Band minimum with anisotropic spin–orbit coupling, in a square lattice with plane group p4

A spin-½ particle in the infinite plane has H = p² + 1.5 p₁σy − 0.75 p₂σx + V, where p₁ and p₂ are the components of −i∇ along ∇x and across it (on the side of ∇y), and

V = 0.3 C₁ − 0.8 C₂ − 0.3 C₃ − 0.3 C₄
C₁ = cos x + cos y
C₂ = cos x cos y
C₃ = cos 2x + cos 2y
C₄ = cos(2x − y) + cos(x + 2y)

Lengths are in units of a/2π and energies of (2πħ/a)²/2m, for a square of side a. Reciprocal vectors G = (h, j) have integer entries, and |G|² = h² + j². Bound its least energy E₁ over all Bloch vectors. Γ is the point k = 0.

Bounds are rounded outwards (lower ones down, upper ones up), and squared distances are rounded up. Percentages come from the printed numbers.

Term by term V ≥ −(0.3×2 + 0.8×1 + 0.3×2 + 0.3×2) = −2.6, and subdividing the cell proves V ≥ v = −1.41. First bound E₀, the least energy of p² + V, whose eigenfunction is positive and so fully symmetric.

function | t = p² | mean square
f₁ = 1 | 0 | 1
f₂ = cos x + cos y | 1 | 1
f₃ = cos x cos y | 2 | 1/4
f₄ = cos 2x + cos 2y | 4 | 1
f₅ = cos(2x + y) + cos(x − 2y) | 5 | 1
f₆ = cos(2x − y) + cos(x + 2y) | 5 | 1
f₇ = cos 2x cos 2y | 8 | 1/4
f₈ = cos 3x + cos 3y | 9 | 1
f₉ = cos(3x − y) + cos(x + 3y) | 10 | 1

C₁f₁ = f₂
C₂f₁ = f₃
C₃f₁ = f₄
C₄f₁ = f₆
Vf₁ = 0.3 f₂ − 0.8 f₃ − 0.3 f₄ − 0.3 f₆
C₁f₂ = f₁ + 2 f₃ + (1/2) f₄
C₂f₂ = (1/2) f₂ + (1/4) f₅ + (1/4) f₆
C₃f₂ = (1/2) f₂ + (1/2) f₅ + (1/2) f₆ + (1/2) f₈
C₄f₂ = f₃ + (1/2) f₄ + f₇ + (1/2) f₉
Vf₂ = 0.3 f₁ − 0.55 f₂ + 0.3 f₃ − 0.35 f₅ − 0.35 f₆ − 0.3 f₇ − 0.15 f₈ − 0.15 f₉

Orthogonal to f₁ and f₂, p² + V ≥ t + v ≥ 2 − 1.41 = 0.59. So E = −0.374 is a lower bound if the Schur complement of p² + V − E on f₁ and f₂ is nonnegative. Each other function lowers that by at most the product of its couplings over t + v − E, which leaves [[a, b], [b, c]], with
a = 0.374 − 0.16/0.964 − 0.09/2.964 − 0.09/3.964 ≥ 0.1549
c = 0.824 − 0.0225/0.964 − 0.245/3.964 − 0.0225/6.964 − 0.0225/7.964 − 0.0225/8.964 ≥ 0.7302
|b| = |0.3 + 0.06/0.964 − 0.105/3.964| ≤ 0.3358
As a > 0 and ac ≥ b², E₀ ≥ −0.374. From above, f₁ + u f₂ has energy (0.6 u + 0.45 u²)/(1 + u²), and u = −0.5 gives E₀ ≤ −0.150. More functions give −0.2775 ≤ E₀ ≤ −0.2774.

Without V the least energy is min [p² − 1.5 |p|] = −0.5625, so E₁ ≥ −1.973. Multiplying the minimizing spinor plane wave by that eigenfunction gives E₁ ≤ E₀ − 0.5625 ≤ −0.839. Completing squares, H = (p₁ + 0.75σy)² + (p₂ − 0.375σx)² − 0.703125 + V. A gauge field, even a matrix one, can't bring the kinetic energy below that of the spinor's modulus, so this diamagnetic inequality gives E₁ ≥ E₀ − 0.703125 ≥ −0.981. Or give a share s of p² to the spin terms and the rest to V, and add the two parts' least energies. These rows include the best of s = 0.1, 0.2, …, 0.9:

s | spin part ≥ | lattice part ≥ | E₁ ≥
0.5 | −1.125 | −0.528 | −1.653
0.7 | −0.804 | −0.711 | −1.515
0.9 | −0.625 | −0.997 | −1.622

V's symmetries that keep the two axes, with the spin turned to match, and time reversal leave 1/2 of the zone, a quadrilateral with corners X = (0, 1/2), X′ = (0, −1/2), M = (1/2, 1/2) and M′ = (1/2, −1/2). Keep 138 spinor waves, and use H ≥ p² − 1.5 |p| − 1.41 on the rest, with |p| ≥ |G| − max |k|, in a Schur complement at energy 0.5, to get a lower matrix. Cut the domain into cells, and let μ be the lower matrix's least eigenvalue at k, which is at most the lowest band there. For any point c, μ − |k − c|² is concave in k, so its least value at the corners bounds the whole cell. With rounded entries, eight triangles give E₁ ≥ −0.933:

corners | μ there | c | squared distance to c | least difference
(0, 0), X′, (1/4, 0) | −0.848, −0.823, −0.876 | (0.15, −0.21) | 0.067, 0.107, 0.055 | −0.931
X, (0, 0), (1/4, 0) | −0.823, −0.848, −0.876 | (0.15, 0.21) | 0.107, 0.067, 0.055 | −0.931
X, M, (1/8, 1/4) | −0.823, −0.829, −0.855 | (0.26, 0.41) | 0.076, 0.066, 0.044 | −0.899
(1/8, −1/4), X′, M′ | −0.856, −0.823, −0.829 | (0.26, −0.41) | 0.044, 0.076, 0.066 | −0.900
(1/8, 1/4), M, (1/4, 0) | −0.855, −0.829, −0.876 | (0.36, 0.21) | 0.057, 0.104, 0.057 | −0.933
(1/4, 0), (1/8, −1/4), M′ | −0.876, −0.856, −0.829 | (0.36, −0.21) | 0.057, 0.057, 0.104 | −0.933
(1/4, 0), (1/2, 0), M′ | −0.876, −0.849, −0.829 | (0.36, −0.21) | 0.057, 0.064, 0.104 | −0.933
(1/4, 0), M, (1/2, 0) | −0.876, −0.829, −0.849 | (0.36, 0.21) | 0.057, 0.104, 0.064 | −0.933

Ritz's value at (1/4, 0) gives E₁ ≤ −0.875308. The slack is the distance to the best upper bound, as a share of E₀ − E₁ ≈ 0.598. Now bisect the worst cell repeatedly, each half keeping its parent's bound if that is better. Here the corner values and distances aren't rounded.

method | E₁ ≥ | slack | time
diamagnetic | −0.981 | 18% | –
sharing, s = 0.7 | −1.515 | 107% | –
two triangles | −1.139 | 44% | 33 ms
eight triangles | −0.932 | 9.5% | 0.2 s
30 triangles | −0.887 | 2.0% | 0.7 s
120 triangles | −0.875342 | 0.0057% | 3.1 s

So −0.875342 ≤ E₁ ≤ −0.875308. At Γ the band is at least −0.848, so the minimum isn't there. The spin terms gain between 1.06 and 1.07 times what they do without V. At other couplings:

spin–orbit terms times | E₀ − E₁ | without V | a near-best k
0.5 | [0.154, 0.155] | 0.141 | (0.37, 0.002)
1 | [0.597, 0.598] | 0.563 | (0.25, 0)
1.5 | [1.310, 1.311] | 1.266 | (0.13, 0)